The vertical singlet–triplet gap of diformamide, by partitioning

Diformamide, C₂H₃NO₂, is the planar all-trans zigzag O–CH–NH–CH–O, numbered 1 to 5 in that order. Its chain bonds lie in the yz plane at ±30° to +y, with the even atoms towards +z, and all its angles are 120°. Its bonds, and their symmetric copies, are O1–C2 = 1.21, C2–N3 = 1.39, C–H = 1.09 and N–H = 1.01 Å. Ĥ is the Coulomb Hamiltonian of 6 π electrons (32 more are frozen) in 5 orbitals: π₁² π₂² π₃² of Hartree–Fock (RHF) in cc-pVDZ, and the 2 virtual π combinations closest to the STO-3G space. Its rounded integrals define a finite-basis problem, not the continuum one. Energies are in mEh, with totals counted from E(RHF) = −281.688 Eh. The Fock levels are π₁ −627 (37% on N3), π₂ −545 (32% each on O1 and O5), π₃ −429 (47% on N3), π₄ 202 (32% each on C2 and C4) and π₅ 291 (30% each on C2 and C4). Percentages are uncertified weights of orbitals on atoms and, below, of vectors in excitations i → a of the RHF determinant (only the largest are listed). The active orbitals are then relaxed to minimize the mean energy of the two states below (CASSCF), and keep their names.

Bound G = E(triplet) − E(singlet) between the lowest states of each spin in these orbitals (labels in C₂v), from growing sets of perturbatively selected configurations. Bounds are rounded outwards. Widths are taken from the printed bounds; other table entries, intermediate steps and diagnostics use unrounded values.

As an exception, the bounds on G come from the printed bounds on the two energies. The Ritz bound U is rounded up.

Each set starts from the heaviest configuration in its spin's lowest state, as found by an untimed diagonalization. The kept configurations give a Ritz bound U, with residual r. Replacing Ĥ's block among the others by anything smaller gives a lower bound, as a small Schur complement. Two choices are a flat floor q, and a scaled diagonal U + κ(D − U), with D each configuration's mean energy. The best q and κ are found from that whole block, and proved by Cholesky factorizations. For small r, the scaled bound is usually about U − e₂/κ, where e₂ = Σr²/(D − U) is the second-order correction.

The singlet (28 ¹A₁ states) starts from RHF's occupations. Its largest second-order terms are 11.1 (π₂ π₃ → π₄ π₅), 8.88 (π₁ π₂ → π₄ π₅) and 7.36 (π₂² → π₄²). With a residual norm of 218.66 and q = 343, the flat bound is 173.33 − √(169.67² + 218.66²) ≈ −103.5.
kept | ms | U | ‖r‖ | q | flat bound | e₂ | κ | scaled bound | state that limits κ
1 | 1 | 3.7 | 219 | 343 | −103.5 | 47.6 | 0.41 | −90.6 | 20% π₃² → π₄²
3 | 0.8 | −6.0 | 212 | 384 | −112.9 | 46.0 | 0.50 | −96.6 | 19% π₂² → π₄²
4 | 0.7 | −14.2 | 188 | 411 | −94.1 | 33.6 | 0.53 | −78.5 | 20% π₂² → π₅²
6 | 0.8 | −26.6 | 154 | 421 | −76.2 | 21.7 | 0.60 | −62.0 | 32% π₃ → π₅
9 | 0.8 | −40.4 | 111 | 436 | −71.3 | 11.3 | 0.65 | −60.0 | 35% π₃ → π₅
13 | 0.8 | −49.5 | 64.0 | 437 | −59.4 | 3.33 | 0.67 | −55.1 | 43% π₃ → π₅
With 9 kept, the scaled bound is 6.7 under the uncertified −53.323, and the flat one 18. Plain U − e₂ is no bound: with 1 kept it gives −43.9, above that −53.323.

The triplet (24 ³B₂ states) starts from π₃ → π₄. Its largest second-order terms are 63.3 (π₂ → π₅), 13.5 (π₁ π₃ → π₄ π₅) and 7.86 (π₂ π₃ → π₄²). With a residual norm of 213.50 and q = 300, the flat bound is 281.86 − √(18.14² + 213.50²) ≈ 67.5.
kept | ms | U | ‖r‖ | q | flat bound | e₂ | κ | scaled bound | state that limits κ
1 | 0.8 | 263.8 | 214 | 300 | 67.5 | 110 | 0.14 | 85.7 | 46% π₂ → π₅
2 | 0.7 | 212.7 | 176 | 377 | 100.4 | 47.3 | 0.36 | 122.7 | 20% π₃² → π₄ π₅
3 | 0.7 | 192.7 | 159 | 431 | 112.9 | 25.6 | 0.40 | 135.5 | 25% π₂ π₃ → π₄²
5 | 0.7 | 178.6 | 115 | 431 | 131.6 | 13.6 | 0.42 | 145.3 | 25% π₂ π₃ → π₄²
8 | 0.7 | 173.4 | 95.9 | 432 | 134.7 | 10.5 | 0.42 | 144.0 | 24% π₂ π₃ → π₄²
12 | 0.7 | 168.1 | 75.7 | 580 | 153.1 | 5.22 | 0.65 | 159.5 | 29% π₂² → π₄ π₅
With 8 kept, the scaled bound is 18 under the uncertified 162.365, and the flat one 28. Plain U − e₂ is no bound: with 2 kept it gives 165.4, above that 162.365. Ignoring the signs outside the kept 8, as Gershgorin's discs do, would cut κ from 0.42 to 0.15.

Factorizations show that no other symmetry of either spin in this space falls below its bound. Row by row, with the better lower bound, G lies in [82.0, 354.4], [128.7, 309.3], [149.7, 271.2], [171.9, 240.6], [184.4, 233.4] and [209.0, 223.2]. The last is [5.68, 6.08] eV, with a width of 6.6% of the uncertified |G| = 215.7 mEh. In this space the singlet is lower, as row 1 is the first to show.

Varying C2–N3, with new orbitals and about 45% kept:
C2–N3 | singlet | energy | triplet | energy | G
1.20 Å | ¹A₁, 94% RHF's occupations | [24.9, 28.7] | ³B₂, 84% π₃ → π₄ | [234.5, 240.2] | [205.8, 215.3]
1.39 Å | ¹A₁, 93% RHF's occupations | [−55.1, −49.5] | ³B₂, 71% π₃ → π₄ | [159.5, 168.1] | [209.0, 223.2]
1.50 Å | ¹A₁, 93% RHF's occupations | [−34.5, −26.5] | ³B₂, 59% π₃ → π₄ | [177.7, 195.8] | [204.2, 230.3]
1.70 Å | ¹A₁, 92% RHF's occupations | [47.5, 55.3] | ³B₂, 36% π₃ → π₄ | [266.4, 276.1] | [211.1, 228.6]